Two-electron density-matrix bounds for HAsOH with its H1–O–As–H2 dihedral at 120°, (7e, 7o)

The model geometry is planar Cs, with these bond lengths in Å: As–O 1.80; O–H1 0.97; As–H2 1.53. Angles: H1–O–As 108°, H2–As–O 92°. Dihedral: H1–O–As–H2 180°. From there the two halves turn rigidly about As–O, until the dihedral H1–O–As–H2 is 120°. H is the Coulomb Hamiltonian of 7 electrons in the 7 natural orbitals of a doublet CASSCF/cc-pVDZ solution, with 18 inner orbitals kept full. This finite model is defined by its integrals in double precision, and its lower bounds say nothing about the continuum.

Orbitals (main atomic weights):
1: σ(O–H1); O 2p 59%, H1 1s 26%
2: σ(As–O, As–H2); As 4p 38%, O 2p 34%
3: σ(As–O, As–H2); O 2p 41%, As 4p 30%
4: As 4p
5: σ*(As–O, As–H2); As 4p 40%, H2 1s 18%, O 2p 13%, non-valence 13%
6: σ*(As–H2); As 4p 52%, H2 1s 27%, non-valence 12%
7: σ*(O–H1); H1 1s 58%, O 2p 24%, non-valence 10%

The determinant Φ with occupations |2221000⟩ and unpaired spins up lies at −2310.1715 hartree. E is H's lowest doublet eigenvalue, in millihartree (mEh) from there, and −E will be called the correlation energy. How closely does each positivity condition bound E, and what does it forbid?

Energy bounds are rounded outwards (lower ones down, upper ones up). The gaps and percentages that follow come from the printed numbers, and are rounded down where marked ≥.

⟨H⟩ is linear in the one- and two-electron density matrices (the moments), so its minimum under conditions that every state obeys is a lower bound, here certified in interval arithmetic. The minimizing moments are called the optimum. With annihilators a, occupations n = a†a and their total N, ⟨B†B⟩ ≥ 0 for any linear combination B of monomials aa (D), a†a† (Q) or a†a (G). For aaa (T1) or a†aa (T2), the three-electron terms cancel in ⟨B†B + BB†⟩ ≥ 0. With S_z = S = 1/2, the sum rules are ⟨X(N↑ − 4)⟩ = ⟨X(N↓ − 3)⟩ = ⟨XS₊⟩ = 0 for X = 1 or a†a. They fix 6 ↑↑, 12 ↑↓ and 3 ↓↓ electron pairs, and 3, 12 and 6 hole pairs. The 1,743 distinct moments fill blocks of these sizes.
operators | size
D, Q, ΔS_z = 0 | 49
D, Q, ΔS_z = ±1 | 21
G, ΔS_z = 0 | 98
G, ΔS_z = ±1 | 49
T1, ΔS_z = ±1/2 | 147
T1, ΔS_z = ±3/2 | 35
T2, ΔS_z = ±1/2 | 490
T2, ΔS_z = ±3/2 | 147

H couples Φ by V = 139 mEh to a function with occupations |2111110⟩ that lies Δ = 1713 above it, so those two alone reach about Δ/2 − √(V² + Δ²/4) = −11. Full CI (784 doublet functions) gives a state Ψ with the leading weights |2221000⟩ 0.959, |2111110⟩ 0.0090, |0221002⟩ 0.0061, |2201200⟩ 0.0031, |2201020⟩ 0.0030, |2021200⟩ 0.0030 and occupations 1.977, 1.973, 1.970, 1.000, 0.030, 0.027, 0.024. Ψ proves E ≤ −72.5224 and is numerically exact, so a lower bound's gap to that is its own slack. Among cheaper upper bounds, CISD (169 functions) gives −70.5, CISDT (465 functions) gives −70.65 and CISDTQ (705 functions) gives −72.5059, with excitations counted by orbital occupations.

In the ladder, Pauli caps each spin orbital at one electron. An eigenvalue is the least value of a condition's mean square over B with coefficients of norm 1, and the last column has those below −10⁻⁵ of the next two conditions, at each optimum.
conditions | E ≥ | gap | gap over −E | seconds | eigenvalues
D | −3647 | 3574.4776 | 4929% | 1.6 | Q −2.5, G −8.9
D+Pauli | −2612 | 2539.4776 | 3502% | 1.5 | Q −1.0, G −4.7
DQ | −212.4 | 139.8776 | 193% | 1.4 | G −0.30, T1 −0.14
DG | −76.55 | 4.0276 | 5.6% | 2.0 | Q −0.016, T1 −0.016
DQG | −75.24 | 2.7176 | 3.7% | 2.3 | T1 −0.0029, T2 −0.0046
DQG+T1 | −73.227 | 0.7046 | 0.97% | 3.7 | T2 −0.00072
DQG+T2 | −72.6640 | 0.1416 | 0.20% | 25 | –
DQG+T1+T2 | −72.6632 | 0.1408 | 0.19% | 29 | –

D alone lets orbital 1 [σ(O–H1)] hold 2.70 electrons, and Pauli closes 29% of the D gap.

The D+Pauli optimum violates Q, for example on orbitals 2 [σ(As–O, As–H2)] and 4 [As 4p]. For B = a†₂↑a†₄↑, B†B = (1−n₂↑)(1−n₄↑) = 1 − n₂↑ − n₄↑ + n₂↑n₄↑ has the rounded mean 0.000 in Ψ, but −0.771 in that optimum. In all, Q closes 94% of the D+Pauli gap. Imposing this inequality alone gives E ≥ −2604, or 0.3% of the gain from Q. All of Q on these 2 orbitals gives E ≥ −2552, or 2.5% of that gain.

The DQ optimum violates G, for example on orbitals 2, 3 [σ(As–O, As–H2)]. Take B₁ = a†₃↑a₂↓ and B₂ = a†₂↑a₃↓.
rounded mean of | Ψ | DQ
B₁†B₁ = n₂↓(1−n₃↑) = n₂↓ − n₂↓n₃↑ | 0.010 | −0.002
B₂†B₂ = (1−n₂↑)n₃↓ = n₃↓ − n₂↑n₃↓ | 0.008 | −0.002
B₁†B₂ = a†₂↓a₃↑a†₂↑a₃↓ = −a†₂↑a†₂↓a₃↓a₃↑ | −0.006 | −0.021
The last column's −0.002 for B₁ is already impossible, and the cross term makes it worse. For B = B₁ + B₂, ⟨B†B⟩ = −0.002 − 0.002 − 2×0.021 = −0.046, against 0.006 in Ψ. In all, G closes 98% of the DQ gap. Imposing this 2×2 block alone gives E ≥ −211.6, or 0.6% of the gain from G. All of G on these 2 orbitals gives E ≥ −208.7, or 2.7% of that gain.

The DG optimum violates Q, for example on orbitals 2, 3 [σ(As–O, As–H2)], 5 [σ*(As–O, As–H2)] and 6 [σ*(As–H2)]. Take B₁ = a†₅↑a†₅↓, B₂ = a†₆↑a†₆↓, B₃ = a†₃↑a†₃↓ and B₄ = a†₂↑a†₂↓.
rounded mean of | Ψ | DG
B₁†B₁ = (1−n₅↑)(1−n₅↓) = 1 − n₅↑ − n₅↓ + n₅↑n₅↓ | 0.977 | 0.981
B₂†B₂ = (1−n₆↑)(1−n₆↓) = 1 − n₆↑ − n₆↓ + n₆↑n₆↓ | 0.979 | 0.981
B₃†B₃ = (1−n₃↑)(1−n₃↓) = 1 − n₃↑ − n₃↓ + n₃↑n₃↓ | 0.007 | 0.007
B₄†B₄ = (1−n₂↑)(1−n₂↓) = 1 − n₂↑ − n₂↓ + n₂↑n₂↓ | 0.006 | 0.006
B₁†B₂ = a₅↓a₅↑a†₆↑a†₆↓ = a†₆↑a†₆↓a₅↓a₅↑ | 0.006 | 0.007
B₁†B₃ = a₅↓a₅↑a†₃↑a†₃↓ = a†₃↑a†₃↓a₅↓a₅↑ | −0.056 | −0.062
B₁†B₄ = a₅↓a₅↑a†₂↑a†₂↓ = a†₂↑a†₂↓a₅↓a₅↑ | −0.055 | −0.074
B₂†B₃ = a₆↓a₆↑a†₃↑a†₃↓ = a†₃↑a†₃↓a₆↓a₆↑ | −0.055 | −0.071
B₂†B₄ = a₆↓a₆↑a†₂↑a†₂↓ = a†₂↑a†₂↓a₆↓a₆↑ | −0.046 | −0.048
B₃†B₄ = a₃↓a₃↑a†₂↑a†₂↓ = a†₂↑a†₂↓a₃↓a₃↑ | 0.006 | 0.001
For B = B₁ + B₂ + 6B₃ + 6B₄, the last column gives ⟨B†B⟩ = 0.981 + 0.981 + 36×0.007 + 36×0.006 + 2×0.007 − 12×0.062 − 12×0.074 − 12×0.071 − 12×0.048 + 72×0.001 = −0.544, against 0.324 in Ψ. In all, Q closes 33% of the DG gap. Imposing this 4×4 block alone gives E ≥ −76.47, or 6.1% of the gain from Q. All of Q on these 4 orbitals gives E ≥ −76.39, or 12% of that gain.

The DQG optimum violates T1, for example on orbitals 1 [σ(O–H1)], 2, 3 [σ(As–O, As–H2)], 5 [σ*(As–O, As–H2)] and 6 [σ*(As–H2)]. Take B₁ = a₆↓a₅↑a₁↑, B₂ = a₆↓a₆↑a₂↑ and B₃ = a₆↓a₅↑a₃↑ (braces are anticommutators).
rounded mean of | Ψ | DQG
{B₁†, B₁} = n₁↑n₅↑n₆↓ + (1−n₁↑)(1−n₅↑)(1−n₆↓) = 1 − n₁↑ − n₅↑ − n₆↓ + n₁↑n₅↑ + n₁↑n₆↓ + n₅↑n₆↓ | 0.0137 | 0.0121
{B₂†, B₂} = n₂↑n₆↑n₆↓ + (1−n₂↑)(1−n₆↑)(1−n₆↓) | 0.0088 | 0.0107
{B₃†, B₃} = n₃↑n₅↑n₆↓ + (1−n₃↑)(1−n₅↑)(1−n₆↓) | 0.0066 | 0.0043
{B₁†, B₂} = [n₆↓ + (1−n₆↓)]a†₁↑a†₅↑a₆↑a₂↑ = a†₁↑a†₅↑a₆↑a₂↑ | −0.0020 | −0.0018
{B₁†, B₃} = [n₅↑n₆↓ − (1−n₅↑)(1−n₆↓)]a†₁↑a₃↑ = −(1 − n₅↑ − n₆↓)a†₁↑a₃↑ | −0.0020 | −0.0020
{B₂†, B₃} = [n₆↓ + (1−n₆↓)]a†₂↑a†₆↑a₅↑a₃↑ = a†₂↑a†₆↑a₅↑a₃↑ | −0.0065 | −0.0069
For B = B₁ + 2B₂ + 3B₃, the last column gives ⟨B†B + BB†⟩ = 0.0121 + 4×0.0107 + 9×0.0043 − 4×0.0018 − 6×0.0020 − 12×0.0069 = −0.0084, against 0.0103 in Ψ. In all, T1 closes 74% of the DQG gap. Imposing this 3×3 block alone gains next to nothing. All of T1 on these 5 orbitals gives E ≥ −74.93, or 15% of the gain from T1.

The DQG optimum violates T2, for example on orbitals 1 [σ(O–H1)], 3 [σ(As–O, As–H2)] and 4 [As 4p]. Take B₁ = a†₁↓a₄↓a₄↑ and B₂ = a†₃↓a₄↓a₄↑.
rounded mean of | Ψ | DQG
{B₁†, B₁} = (1−n₁↓)n₄↑n₄↓ + n₁↓(1−n₄↑)(1−n₄↓) = n₁↓ − n₁↓n₄↑ − n₁↓n₄↓ + n₄↑n₄↓ | 0.00063 | 0.00041
{B₂†, B₂} = (1−n₃↓)n₄↑n₄↓ + n₃↓(1−n₄↑)(1−n₄↓) | 0.00051 | −0.00001
{B₁†, B₂} = −[n₄↑n₄↓ − (1−n₄↑)(1−n₄↓)]a†₃↓a₁↓ = (1 − n₄↑ − n₄↓)a†₃↓a₁↓ | 0.00011 | 0.00035
The last column's −0.00001 for B₂ is already impossible, and the cross term makes it worse. For B = B₁ − B₂, ⟨B†B + BB†⟩ = 0.00041 − 0.00001 − 2×0.00035 = −0.00030, against 0.00092 in Ψ. In all, T2 closes 95% of the DQG gap. Imposing this 2×2 block alone gains next to nothing. All of T2 on these 3 orbitals gains next to nothing.

T2 closes 80% of the DQG+T1 gap. Its eigenvalue −0.00072 at that optimum belongs to B = 0.46 n₇↑a₁↑ + 0.34 n₇↓a₁↑ − 0.23 n₁↓a₁↑ − 0.16 a†₅↑a₇↑a₃↑ − 0.15 a†₆↑a₇↑a₂↑ + …

The optima's moments, here and above, are uncertified. In this selection, n with no arrow counts both spins, and S is an orbital's spin.
rounded mean of | Ψ | DQG+T1+T2 | DQG+T1 | DQG | DQ
n₁ | 1.977 | 1.976 | 1.976 | 1.975 | 1.878
n₂ | 1.973 | 1.973 | 1.972 | 1.970 | 1.913
n₃ | 1.970 | 1.969 | 1.969 | 1.968 | 1.906
n₄ | 1.000 | 1.000 | 1.000 | 1.000 | 0.999
n₅ | 0.030 | 0.030 | 0.030 | 0.031 | 0.094
n₆ | 0.027 | 0.027 | 0.028 | 0.029 | 0.078
n₇ | 0.024 | 0.024 | 0.024 | 0.025 | 0.133
a†₇↑a†₇↓a₁↓a₁↑ | −0.079 | −0.079 | −0.080 | −0.083 | −0.164
a†₅↑a†₅↓a₃↓a₃↑ | −0.056 | −0.056 | −0.055 | −0.056 | −0.108
a†₆↑a†₆↓a₃↓a₃↑ | −0.055 | −0.055 | −0.057 | −0.070 | −0.129
S₂·S₃ | −0.008 | −0.008 | −0.008 | −0.005 | −0.018
S₅·S₆ | −0.008 | −0.008 | −0.007 | −0.005 | −0.017

So −72.6632 ≤ E ≤ −72.5224. CISD provably holds at least 70.5/75.24 ≥ 93.7% of the correlation energy by DQG, and 70.5/72.6632 ≥ 97.0% by DQG+T1+T2.